The first gap of a non-separable three-dimensional optical lattice, without searching the zone

An atom in the infinite continuum has H = −(∂x² + 0.75∂y² + ∂z²) + V, of period 2π in each coordinate, with

V = −0.8 C₁ − 0.6 C₂ − 0.8 C₃ + 0.6 C₄ + 0.8 C₅ − 0.8 C₆ − C₇
C₁ = cos x
C₂ = cos y
C₃ = cos z
C₄ = cos x cos y
C₅ = cos x cos z
C₆ = cos 2z
C₇ = cos 2y cos z

All quantities are dimensionless, and Eₙ(k) is the nth Bloch level. Bound Δ = min E₂(k) − max E₁(k).

Bounds are rounded outwards (lower ones down, upper ones up). Percentages and bounds on Δ come from the printed numbers.

First compare with separable potentials. For factors in [−1, 1], a product falls short of 1 by at most the sum of their shortfalls, and is at most the mean of their squares. Both bounds are exact at the origin:

−1 + cos x + cos y ≤ C₄ ≤ 1/2 + (1/4) cos 2x + (1/4) cos 2y
−1 + cos x + cos z ≤ C₅ ≤ 1/2 + (1/4) cos 2x + (1/4) cos 2z
−1 + cos 2y + cos z ≤ C₇ ≤ 1/2 + (1/4) cos 4y + (1/4) cos 2z
V ≥ V₋ = −1.9 + 0.6 cos x − 0.25 cos 4y − 1.05 cos 2z
V ≤ V₊ = 1.7 − 0.8 cos x + 0.35 cos 2x − 0.6 cos y − 0.85 cos 2y − 1.8 cos z − 0.6 cos 2z

Their bands are sums of one-dimensional bands, whose edges are periodic or antiperiodic levels. Leaving out the constants:

axis | V₋: band 1 starts above | V₋: band 2 starts above | V₊: band 1 ends below
x | −0.159 | 0.498 | −0.173
y | −0.003 | 0.184 | −0.420
z | −0.134 | 0.077 | −1.132

So E₁ ≤ 1.7 − 0.173 − 0.42 − 1.132 = −0.025 and, exciting along y, E₂ ≥ −1.9 − 0.159 + 0.184 − 0.134 = −2.009. These bounds overlap, so they don't decide whether there is a gap.

Next put walls at x, y, z = ±π. Every Bloch state is allowed by free (Neumann) walls, and every state within hard (Dirichlet) walls obeys any Bloch condition. So at all k, E₂ is at least the second free level N₂, and E₁ at most the first hard level D₁. The box's states separate by parity. Term by term V ≥ −(0.8×1 + 0.6×1 + 0.8×1 + 0.6×1 + 0.8×1 + 0.8×1 + 1×1) = −5.4, and subdividing the cell proves V ≥ v = −3.81.

The factor cosⁿ(x/2) vanishes on the walls, and has ⟨−∂x²⟩ = n²/(8n − 4) and ⟨cos hx⟩ = n!²/[(n − h)!(n + h)!]. The product with n = 1, 3 and 3 has kinetic energy 1/4 + 27/80 + 9/20, and ⟨C₁⟩ = 1/2, ⟨C₂⟩ = 3/4, ⟨C₃⟩ = 3/4, ⟨C₄⟩ = 3/8, ⟨C₅⟩ = 3/8, ⟨C₆⟩ = 3/10 and ⟨C₇⟩ = 9/40. So D₁ ≤ −0.352.

N₂ is the least of the second all-even free level and the other parities' lowest ones.

In large bases of sines and cosines, Ritz's method and a Schur complement, with V ≥ −3.81 on the omitted functions, give:

walls | first function | its energy | lowest level | second level
free | 1 | 0 | [−0.912, −0.911] | [−0.182, −0.181]
free | sin(z/2) | 0.65 | [−0.033, −0.032] | –
free | sin(y/2) | 0.4875 | [−0.226, −0.225] | –
free | sin(x/2) | 0.65 | [−0.757, −0.756] | –
free | sin(y/2) sin(z/2) | 1.1375 | [0.206, 0.207] | –
free | sin(x/2) sin(z/2) | 1.5 | [0.936, 0.937] | –
free | sin(x/2) sin(y/2) | 1.2875 | [0.431, 0.432] | –
free | sin(x/2) sin(y/2) sin(z/2) | 2.1375 | [1.462, 1.463] | –
hard | cos(x/2) cos(y/2) cos(z/2) | −0.0625 | [−0.455, −0.454] | –

So N₂ ≥ −0.757, from the sin(x/2) level, D₁ ≤ −0.454, and Δ ≥ −0.303. Conversely, E₂ ≤ −0.561 at k = (1/2, 0, 0) and E₁ ≥ −0.744 at (1/2, 1/2, 1/2), so Δ ≤ 0.183. Here the bound on D₁ is 0.290 above that on E₁ and the bound on N₂ is 0.196 below that on E₂. Smaller bases, with at least one function for each level, fall short of that upper bound on Δ as follows.

kinetic energy up to | free functions | N₂ ≥ | D₁ ≤ | Δ ≥ | relative shortfall | time
1 | 13 | −2.94 | −0.06 | −2.88 | 1674% | 42 ms
2.5 | 36 | −1.45 | −0.15 | −1.30 | 810% | 0.1 s
5 | 88 | −0.80 | −0.37 | −0.43 | 335% | 41 ms
10 | 213 | −0.76 | −0.45 | −0.31 | 269% | 82 ms
20 | 548 | −0.76 | −0.45 | −0.31 | 269% | 0.1 s

Moving one pair of walls to 0 and 2π gives N₂ ≥ −0.562 and D₁ ≤ −0.743 for x; N₂ ≥ −0.895 and D₁ ≤ −0.062 for y; N₂ ≥ −0.894 and D₁ ≤ 0.112 for z. The best of these proves Δ ≥ 0.181.